An electron in a hexagonal nanocrystal with 18 facets

In nm, the crystal is cut out by x ≤ 2, x + z ≤ 4 and 2x − z ≤ 4, with their images under rotations by 60° about z. Bound the lowest eigenvalue λ of the continuum −∇² with hard walls, and the confinement energy 38.1λ/m meV for an effective mass of m = 0.04 electron masses.

Bounds are rounded outwards (lower ones down, upper ones up). Gaps, percentages and energies in meV come from the printed bounds.

facet | copies | corners | area | distance from (0, 0, 1) | copies×area/distance
x = 2 | 6 | (2, −2√3/3, 0), (2, 2√3/3, 0), (2, 2√3/3, 2), (2, −2√3/3, 2) | 8√3/3 | 2 | 8√3
x + z = 4 | 6 | (2, −2√3/3, 2), (2, 2√3/3, 2), (0, 0, 4) | 4√6/3 | 3√2/2 | 16√3/3
2x − z = 4 | 6 | (0, 0, −4), (2, 2√3/3, 0), (2, −2√3/3, 0) | 4√15/3 | √5 | 8√3

The volume is 32√3/3 + 8√3 + 40√3/3 = 32√3, and a ball of that volume has a lower level (Faber–Krahn), so λ ≥ 1.764. A trial state that is constant on scaled copies of the surface gives λ ≤ π²Σ(area/distance)/(3×volume) ≈ π²×36.950/(3×55.426), at most 2.194.

The section at height z has the area S = 8√3 + 4√3 z + √3 z²/2 for −4 ≤ z ≤ 0, 8√3 for 0 ≤ z ≤ 2 and 32√3 − 16√3 z + 2√3 z² for 2 ≤ z ≤ 4. By Faber–Krahn in the plane it costs at least V = (2.4048255…)²π/S, so the lowest level of −f″ + Vf is a lower bound. With each slab's least V, integrate −f″ + Vf = 1.71f downwards from f(4) = 0:

down to z | largest S | V ≥ | −f′/f
3.5 | 0.8660 | 20.9 | 4.49
3 | 3.464 | 5.24 | 2.13
2.5 | 7.794 | 2.33 | 1.20
2 | 13.86 | 1.31 | 0.615
1.5 | 13.86 | 1.31 | 0.309
1 | 13.86 | 1.31 | 0.088
0.5 | 13.86 | 1.31 | −0.114
0 | 13.86 | 1.31 | −0.340
−0.5 | 13.86 | 1.31 | −0.664
−1 | 10.61 | 1.71 | −0.995
−1.5 | 7.794 | 2.33 | −1.33
−2 | 5.413 | 3.35 | −1.46
−2.5 | 3.464 | 5.24 | −0.197
−3 | 1.949 | 9.32 | 2.38
−3.5 | 0.8660 | 20.9 | 4.35
−4 | 0.2165 | 83.9 | 9.07

With no node, λ ≥ 1.71. Among states even under x → −x and y → −y, Liu's Crouzeix–Raviart bound (10704 faces) puts the first two levels above 1.77 and 2.94. Given the second, Lehmann–Goerisch turns each Ritz upper bound into a lower one, here with polynomials on 46 tetrahedra:

degree | functions | lower | upper | gap/upper | time
2 | 61 | 1.78 | 1.99 | 11% | 9 ms
3 | 205 | 1.9085 | 1.9144 | 0.31% | 20 ms
4 | 486 | 1.9115 | 1.9130 | 0.078% | 50 ms
6 | 1643 | 1.91239 | 1.91264 | 0.013% | 0.2 s

With 1.91239 ≤ λ ≤ 1.91264, the energy is 1821.55 to 1821.79 meV, of which Faber–Krahn proves 92% and the slices 89%. The lowest level that is odd under x → −x lies in [4.143, 4.155], by the same method, so it is 2124 to 2137 meV higher.